Relaxation rate of a birth–death process with mate-limited reproduction

A count n = 0, 1, 2, … rises by one at rate b(n) = (n + 1) + n²/(n + 3) (stimulated and spontaneous emission + mate-limited reproduction) and falls by one at rate d(n) = 2n + 0.05n(n − 1)(n − 2) (decay + three-body loss). Bound the generator's gap Δ, with no cut-off on n.

Bounds are rounded outwards (lower ones down, upper ones up). Percentages come from the printed bounds.

For any observable f, the differences f(n+1) − f(n) decay under a tridiagonal matrix whose row n is −d(n), a(n) = b(n) + d(n+1), −b(n+1). Constants drop out, so its lowest level is Δ. A positive trial vector with successive ratios v(n) gives Chen's Barta-type bound Δ ≥ inf κ(n), κ = a(n) − d(n)/v(n−1) − b(n+1)v(n).
With v = 1, κ = (3n⁴ + 18n³ + 15n² − 36n + 180)/[20(n + 3)(n + 4)], and runs 0.75, 0.45, 0.6, 39/35, 1.96, 3.125, …. Its least value is at n = 1, so Δ ≥ 9/20.

From π(n+1)/π(n) = b(n)/d(n+1), the equilibrium π runs 0.463, 0.232, 0.130, 0.079, 0.047, 0.026, 0.013, 0.0060, 0.0024, …, with median 1. Hardy's inequality gives Δ ≥ 1/(4B), where B is the largest product of a tail's probability and the resistance Σ1/(πb) between it and the median. From the unrounded π, the largest on each side are 1/b(0) = 1 for n = 0 and 0.175 × 3.94 for n ≥ 3. So Δ ≥ 1/(4 × 1) ≥ 0.250.

To force κ ≥ x, take p(n) = b(n+1)v(n) from the pivots p(n) = a(n) − x − b(n)d(n)/p(n−1):
n | b | d | a | p at x = 0.98, rounded down | at 0.99, up
0 | 1 | 0 | 3 | 2.02 | 2.01
1 | 2.25 | 2 | 6.25 | 3.042 | 3.022
2 | 3.8 | 4 | 10.1 | 4.123 | 4.081
3 | 5.5 | 6.3 | 14.7 | 5.315 | 5.22
4 | 51/7 | 9.2 | 142/7 | 6.694 | 6.455
5 | 9.125 | 13 | 27.125 | 8.423 | 7.758
6 | 11 | 18 | 35.5 | 11.01 | 8.988
7 | 12.9 | 24.5 | 45.7 | 16.01 | 9.547
8 | 163/11 | 32.8 | 3191/55 | – | 6.119
9 | 16.75 | 43.2 | 72.75 | – | −46.49
As p(7) ≥ b(8), continue with v = 1. Then κ(8 + j) − 0.98 ≥ (15j⁴ + 570j³ + 7897j² + 46766j + 98844)/[100(j + 11)(j + 12)] ≥ 0, so Δ ≥ 0.98. The pivot −46.49 shows that a finite block has a level at or below 0.99, so Δ ≤ 0.99.

The same two tests, with x optimized:
pivots kept | tail v | Δ ≥ | Δ ≤ | width over the best upper bound | seconds
2 | 1 | 0.585 | 1.96 | 139% | 0.1
4 | 1 | 0.702 | 1.26 | 56% | 0.1
6 | 1 | 0.927 | 1.047 | 12% | 0.1
7 | 1 | 0.968 | 1.012 | 4.5% | 0.1
9 | 1 | 0.9866 | 0.9906 | 0.40% | 0.1
11 | 1 | 0.987984 | 0.98820 | 0.022% | 0.1
13 | 1 | 0.988042 | 0.988051 | <0.001% | 0.1

So 0.988042 ≤ Δ ≤ 0.988051, a width of under 0.001% of the upper bound. Hardy reaches 25% of that bound, and v = 1 reaches 46%. The test function n has ⟨b⟩/Var n ≈ 2.77/2.46, about 1.14 times that bound (uncertified).